A trapped atom with Weyl spin–orbit coupling

A spin-½ particle in three continuum dimensions has H = ½p² + ½r² + σ·p + 0.1σ·L, with Pauli matrices σ and ħ = m = 1. Enclose E, the lowest level of total angular momentum J = 3/2.

Bounds, including intermediate ones, are rounded outwards (lower ones down, upper ones up). Relative gaps and percentages come from the printed numbers.

The oscillator states (n, ℓ) in this sector have ℓ = 1 or 2, and energy 2n + ℓ + 3/2. On them σ·L = 1 and −3. The term in σ·p joins (n, 1) to (n, 2), with the squared element (n + 5/2), and (n, 2) to (n + 1, 1), with (n + 1). The sector is a chain with energies aᵢ and bonds bᵢ from i to i + 1:
i | n, ℓ | aᵢ | bᵢ²
0 | 0, 1 | 2.6 | 2.5
1 | 0, 2 | 3.2 | 1
2 | 1, 1 | 4.6 | 3.5
3 | 1, 2 | 5.2 | 2
4 | 2, 1 | 6.6 | 4.5
5 | 2, 2 | 7.2 | 3
6 | 3, 1 | 8.6 | 5.5
7 | 3, 2 | 9.2 | 4
8 | 4, 1 | 10.6 | 6.5
9 | 4, 2 | 11.2 | 5

Cutting the chain gives upper bounds. For lower bounds, Cauchy–Schwarz trades each bond b of the tail for shifts −w and −b²/w of its two sites. If the tail then stays above ε, there are at most as many levels below ε as negative pivots dᵢ = aᵢ − ε − bᵢ²/dᵢ₊₁.

Keep 4 sites, with w alternating between 0.5 and 0.81 from b₃ on. Site 4 becomes 6.6 − 0.81 − 2/0.5 ≥ 1.7900, and site 5 becomes 7.2 − 0.5 − 4.5/0.81 ≥ 1.1444. Every two sites these rise by 0 and 0.77. At ε = 1.1162:
  d₃ = 4.0838 − 0.5 ≈ 3.5838
  d₂ = 3.4838 − 3.5/3.5838 ≈ 2.507183
  d₁ = 2.0838 − 1/2.507183 ≈ 1.684946
  d₀ = 1.4838 − 2.5/1.684946 ≈ 0.000073
With no negative pivots, E ≥ 1.1162. The plain cut at ε = 1.1241 has
  d₃ = 4.0759
  d₂ = 3.4759 − 3.5/4.0759 ≈ 2.617194
  d₁ = 2.0759 − 1/2.617194 ≈ 1.6938114
  d₀ = 1.4759 − 2.5/1.6938114 ≈ −0.000061
With one negative pivot, E ≤ 1.1241.

Keep 8 sites, with w alternating between 0.5 and 0.68 from b₇ on. Site 8 becomes 10.6 − 0.68 − 4/0.5 ≥ 1.92000000, and site 9 becomes 11.2 − 0.5 − 6.5/0.68 ≥ 1.14117647. Every two sites these rise by 0 and 0.53. At ε = 1.11755469:
  d₇ = 8.08244531 − 0.5 ≈ 7.582445
  d₆ = 7.48244531 − 5.5/7.582445 ≈ 6.7570856
  d₅ = 6.08244531 − 3/6.7570856 ≈ 5.63846692
  d₄ = 5.48244531 − 4.5/5.63846692 ≈ 4.684356031
  d₃ = 4.08244531 − 2/4.684356031 ≈ 3.6554922802
  d₂ = 3.48244531 − 3.5/3.6554922802 ≈ 2.5249819284
  d₁ = 2.08244531 − 1/2.5249819284 ≈ 1.6864028715
  d₀ = 1.48244531 − 2.5/1.6864028715 ≈ 0.000000016
With no negative pivots, E ≥ 1.11755469. The plain cut at ε = 1.11755537 has
  d₇ = 8.08244463
  d₆ = 7.48244463 − 5.5/8.08244463 ≈ 6.801957444
  d₅ = 6.08244463 − 3/6.801957444 ≈ 5.6413951197
  d₄ = 5.48244463 − 4.5/5.6413951197 ≈ 4.68476960378
  d₃ = 4.08244463 − 2/4.68476960378 ≈ 3.65552929175
  d₂ = 3.48244463 − 3.5/3.65552929175 ≈ 2.5249909425
  d₁ = 2.08244463 − 1/2.5249909425 ≈ 1.6864036054
  d₀ = 1.48244463 − 2.5/1.6864036054 ≈ −0.000000018
With one negative pivot, E ≤ 1.11755537.

In exact arithmetic, with gaps relative to the oscillator energy 1:
sites | first w | lower | upper | relative gap | seconds
1 | 1.6 | 0.9 | 2.7 | 1.8 | 0.03
2 | 0.5 | 1.06 | 1.30 | 0.24 | 0.03
3 | 0.98 | 1.116 | 1.166 | 0.050 | 0.03
4 | 0.5 | 1.1162 | 1.1241 | 0.0079 | 0.03
5 | 0.81 | 1.1175 | 1.1187 | 0.0012 | 0.04
6 | 0.5 | 1.11754 | 1.11765 | 1.1e-4 | 0.04
8 | 0.5 | 1.11755469 | 1.11755537 | 6.8e-7 | 0.04
10 | 0.5 | 1.1175547625 | 1.1175547650 | 2.5e-9 | 0.04

The eigenstate's weights on sites 0 to 7 are about 0.48618, 0.42738, 0.06703, 0.01756, 0.00160, 2.3e-4, 1.5e-5 and 1.4e-6 (uncertified). Second-order perturbation theory from site 0 gives 2.6 − 2.5/0.6 ≈ −1.567, which is below the best lower bound by 268% of 1.

The lowest level at four values of J:
J | without σ·p | lower | upper
1/2 | 1.5 | 0.44583 | 0.44584
3/2 | 2.6 | 1.11755 | 1.11756
5/2 | 3.7 | 1.84310 | 1.84311
7/2 | 4.8 | 2.60045 | 2.60046
Of these, J = 1/2 is the lowest.